Do 4fφ and 6gσ cross in BeLi⁶⁺?

An electron in ℝ³ has H = −½Δ − 4/r_A − 3/r_B in atomic units, with A and B fixed R apart. In ξ = (r_A+r_B)/R and η = (r_B−r_A)/R, the level 4fφ has axial angular momentum m = 3, no node in ξ and no node in η, and 6gσ has m = 0, one node in ξ and 4 nodes in η (the names are those of the united atom). Are their energies E(R) ever equal?

Bounds are rounded outwards (lower ones down, upper ones up). The column "apart by at least" and the percentage come from the printed bounds.

4fφ starts from charge 7's 4f as −49/32 + (7/96)R². At large R, 4fφ becomes A's n = 4 parabolic state with n₁ = 0, n₂ = 0, at −1/2. There it is about −1/2 − 3/R.
6gσ starts from charge 7's 6g as −49/72 − 0.007856R². 2sσ, 3pσ, 4dσ, 5fσ and 6gσ never cross, so at large R they end at −2 (n = 2 on A), −9/8 (n = 2 on B), −8/9 (n = 3 on A), −1/2 (n = 3 on B) and −1/2 (n = 4 on A) (in a tie B's state is lower, as it feels the larger neighbour), 6gσ with parabolic numbers n₁ = 1, n₂ = 2. There it is about −1/2 − 3/R − 9/(2R²).
These series put 4fφ lower at small R and 6gσ lower at large R.

With E = −2p²/R², 2r_Ar_B(H−E) is the sum of X = −∂(ξ²−1)∂ + m²/(ξ²−1) + p²(ξ²−1) − 7Rξ on ξ > 1 and Y = −∂(1−η²)∂ + m²/(1−η²) + p²(1−η²) − Rη on |η| < 1. 4fφ pairs X's lowest eigenvalue α with Y's lowest β, and 6gσ the second with the fifth. As α + β grows with p and vanishes at the level, a level is above a trial energy exactly when its α + β > 0 there. On Laguerre and Legendre series, X and Y are diagonal plus a sum of squares. Dropping the squares beyond a cut gives exact floors under α and β, and zeroing the coefficients beyond it gives ceilings.
At R = 5 and p = 3.5, 4fφ has α ≤ −24 and β ≤ 23, so α + β ≤ −1; 6gσ has α ≥ −25 and β ≥ 26, so α + β ≥ 1. So 4fφ < −2(3.5/5)² < 6gσ.
At R = 8 and p = 5.3, 4fφ has α ≥ −32 and β ≥ 33, so α + β ≥ 1; 6gσ has α ≤ −36.0 and β ≤ 35.4, so α + β ≤ −0.6. So 6gσ < −2(5.3/8)² < 4fφ.
Hence they cross between 5 and 8. At 8, cuts at N Laguerre and L Legendre terms give:
N | L | 6gσ | 4fφ | apart by at least | time
3 | 6 | [−0.961, −0.844] | [−0.858, −0.855] | overlap | 6 ms
3 | 8 | [−0.925, −0.887] | [−0.856, −0.855] | 0.031 | 6 ms
4 | 10 | [−0.8927, −0.8919] | [−0.8557, −0.8556] | 0.0362 | 7 ms

Bisecting [5, 8], with cuts that enclose each level to 1/30 of their difference before rounding:
R | 4fφ | 6gσ | lower | N, L (each the larger of the two levels')
6 | [−0.960, −0.959] | [−0.928, −0.927] | 4fφ | 4, 9
7 | [−0.902, −0.901] | [−0.915, −0.914] | 6gσ | 4, 10
6.5 | [−0.9290, −0.9289] | [−0.9227, −0.9224] | 4fφ | 5, 10
6.8 | [−0.9124, −0.9122] | [−0.9181, −0.9179] | 6gσ | 4, 11
6.6 | [−0.9233, −0.9232] | [−0.9212, −0.9210] | 4fφ | 5, 11
6.7 | [−0.9178, −0.9176] | [−0.9196, −0.9195] | 6gσ | 5, 11
6.65 | [−0.92047, −0.92046] | [−0.92036, −0.92035] | 4fφ | 5, 12
6.68 | [−0.9189, −0.9188] | [−0.9199, −0.9198] | 6gσ | 5, 11
6.66 | [−0.91992, −0.91990] | [−0.92021, −0.92020] | 6gσ | 5, 11
A crossing lies in [6.65, 6.66], a range of 0.15%. The product RE falls as R grows, by the virial theorem, so the energy there is between 6.66×(−0.91991)/6.65 ≥ −0.9213 and 6.65×(−0.92046)/6.66 ≤ −0.9190, using long cuts for 4fφ's floor at 6.66 and its ceiling at 6.65.

There, uncertified, 4fφ has kinetic energy 0.551, ⟨ξ⟩ = 1.58 and ⟨η⟩ = 0.37 in its eigenfunctions of X and Y, and 6gσ has 0.819, 1.42 and −0.04, so the slopes differ by 0.268/6.65 ≈ 0.040.

Since RE falls, on a stretch [x, y] the difference 4fφ − 6gσ is at least (y × 4fφ's floor at y − x × 6gσ's ceiling at x)/y:
on [14.41, 15], (14.41×0.729 − 15×0.696)/15 ≥ 0.00432;
on [13.78, 14.41], (13.78×0.74 − 14.41×0.704)/14.41 ≥ 0.00364;
on [13.11, 13.78], (13.11×0.754 − 13.78×0.713)/13.78 ≥ 0.00433;
on [12.4, 13.11], (12.4×0.771 − 13.11×0.723)/13.11 ≥ 0.00624;
on [11.65, 12.4], (11.65×0.79 − 12.4×0.735)/12.4 ≥ 0.00721;
on [10.87, 11.65], (10.87×0.811 − 11.65×0.75)/11.65 ≥ 0.00670;
on [10.1, 10.87], (10.1×0.833 − 10.87×0.767)/10.87 ≥ 0.00699;
on [8, 8.28], (8×0.892 − 8.28×0.845)/8.28 ≥ 0.0168.
With 3 more such stretches, not shown, that excludes a crossing from 8 to 15.